Rydberg blockade on an 11-site patch of the square lattice, at detuning Δ = 2

11 atoms sit on a square grid of spacing 1 (dots are empty):
  1  2  3  4  5
  .  6  7  8  .
  .  9 10 11  .
A radius of 1.6 blockades 24 pairs: 1–2, 1–6, 2–3, 2–6, 2–7, 3–4, 3–6, 3–7, 3–8, 4–5, 4–7, 4–8, 5–8, 6–7, 6–9, 6–10, 7–8, 7–9, 7–10, 7–11, 8–10, 8–11, 9–10, 10–11. No such pair may be doubly excited. In units of half the Rabi frequency, H = −Σ σˣᵢ − Δk on the allowed configurations, where k counts excited atoms and Δ = 2. Bound the lowest energy E₀.

Bounds, including those on Hψ/ψ, ⟨k⟩ and the cliques' levels, are rounded outwards (lower ones down, upper ones up). Widths come from the printed bounds.

Keeping the blockade only inside the cliques {1}, {2,3,6,7}, {4,5,8}, {9,10}, {11} enlarges the space, which can only lower the energy. Each clique is then a superatom whose drive grows as √size, with lowest level −(2 + √(4 + 4×4))/2 > −3.237, −(2 + √(4 + 4×3))/2 = −3, −(2 + √(4 + 4×2))/2 > −2.733 and −(2 + √(4 + 4×1))/2 > −2.415, so E₀ ≥ −3.237 − 3 − 2.733 − 2×2.415 = −13.8.

Off-diagonal elements are ≤ 0, so E₀ ≥ min Hψ/ψ for any ψ > 0 (Barta). The N(k) configurations with k excitations leave at most F(k) atoms free to be excited. Take ψ = 1.26ᵏ. Then Hψ/ψ (last column) is lowest for an excited set that leaves the most free:
k | N | such a set | its free atoms | F | −k/1.26 − 2k − 1.26F ≥
0 | 1 | {} | {1…11} | 11 | −13.86
1 | 11 | {1} | {3,4,5,7…11} | 8 | −12.88
2 | 31 | {1,5} | {3,7,9,10,11} | 5 | −11.89
3 | 29 | {1,3,5} | {9,10,11} | 3 | −12.17
4 | 9 | {1,3,5,9} | {11} | 1 | −12.44
5 | 1 | {1,3,5,9,11} | {} | 0 | −13.97
So this ψ gives E₀ ≥ −13.97. From above, ψ = 3.5ᵏ weights the rows by N×12.25ᵏ ≈ 1, 135, 4652, 53,310, 202,669, 275,855. The unrounded weights give ⟨k⟩ ≥ 4.396, so E₀ ≤ −(2 + 2/3.5)⟨k⟩ ≤ −11.30.

Now let ψ be any function of k. Barta gives E₀ ≥ −12.61 if every ratio r(k) = ψ(k+1)/ψ(k) has F(k)r(k) ≤ 12.61 − 2k − k/r(k−1). Rounding each down:
  r(0) = 12.61/11 → 1.146
  r(1) = (12.61 − 2 − 1/1.146)/8 → 1.217
  r(2) = (12.61 − 4 − 2/1.217)/5 → 1.393
  r(3) = (12.61 − 6 − 3/1.393)/3 → 1.485
  r(4) = (12.61 − 8 − 4/1.485)/1 → 1.916
and finally 12.61 − 10 − 5/1.916 ≈ 0.00040 ≥ 0. This is a tridiagonal eigenproblem with squared off-diagonals (k+1)F(k) = 11, 16, 15, 12, 5. Rayleigh's upper bound replaces F(k) by its mean (k+1)N(k+1)/N(k), giving 11, 2²×31/11 ≈ 11.3, 3²×29/31 ≈ 8.42, 4²×9/29 ≈ 4.97, 5²×1/9 ≈ 2.78.

Or each excited atom brings its own factor:
atoms | neighbours | factor | true occupation ≈
1, 5 | 1: {2,6} | 2.04 | 0.84
9, 11 | 9: {6,7,10} | 2.09 | 0.84
2, 4 | 2: {1,3,6,7} | 0.58 | 0.004
3 | 3: {2,4,6,7,8} | 2.03 | 0.83
10 | 10: {6,7,8,9,11} | 0.34 | 0.003
6, 8 | 6: {1,2,3,7,9,10} | 0.24 | 0.0002
7 | 7: {2,3,4,6,8,9,10,11} | 0.18 | 0.0002
Of the 82 configurations, none is worse than the first of these three:
  {1,5,7} excited, none free: −6 − 2/2.04 − 1/0.18 ≥ −12.536
  none excited, all free: −2×2.04 − 2×0.58 − 2.03 − 2×0.24 − 0.18 − 2×2.09 − 0.34 ≥ −12.450
  {1,3,5,9,11} excited, none free: −10 − 2/2.04 − 1/2.03 − 2/2.09 ≥ −12.430
So E₀ ≥ −12.536, against −13.97 with one factor.

Barta's and Rayleigh's bounds, each optimized separately, with parameters counted after symmetry and widths relative to the 2.0989 that driving provably gains below −10:
  ψ(k), from the two tridiagonal eigenvalues (5 parameters): [−12.6093, −11.3382], 61%
  a factor per excited atom (7 parameters): [−12.4314, −12.0972], 16%
  × a function of k (11 parameters): [−12.2009, −12.0978], 4.9%
  × a factor per free atom (16 parameters): [−12.1059, −12.0989], 0.33%
  × pair factors at distance 2 in the blockade graph (27 parameters): [−12.1021, −12.0989], 0.15%
  eigenvector (all 82 configurations): [−12.0990, −12.0989]

Eigenvectors also give E₀ ≥ −11.061 at Δ = 1.75 and −13.1699 at 2.25. By concavity in Δ, the ground state's ⟨k⟩ lies between 4(12.0989 − 11.061) = 4.1516 and 4(13.1699 − 12.0989) = 4.284. So a measurement finds the one maximum independent set with probability ≥ ⟨k⟩ − 4 ≥ 0.1516 (numerically 0.43).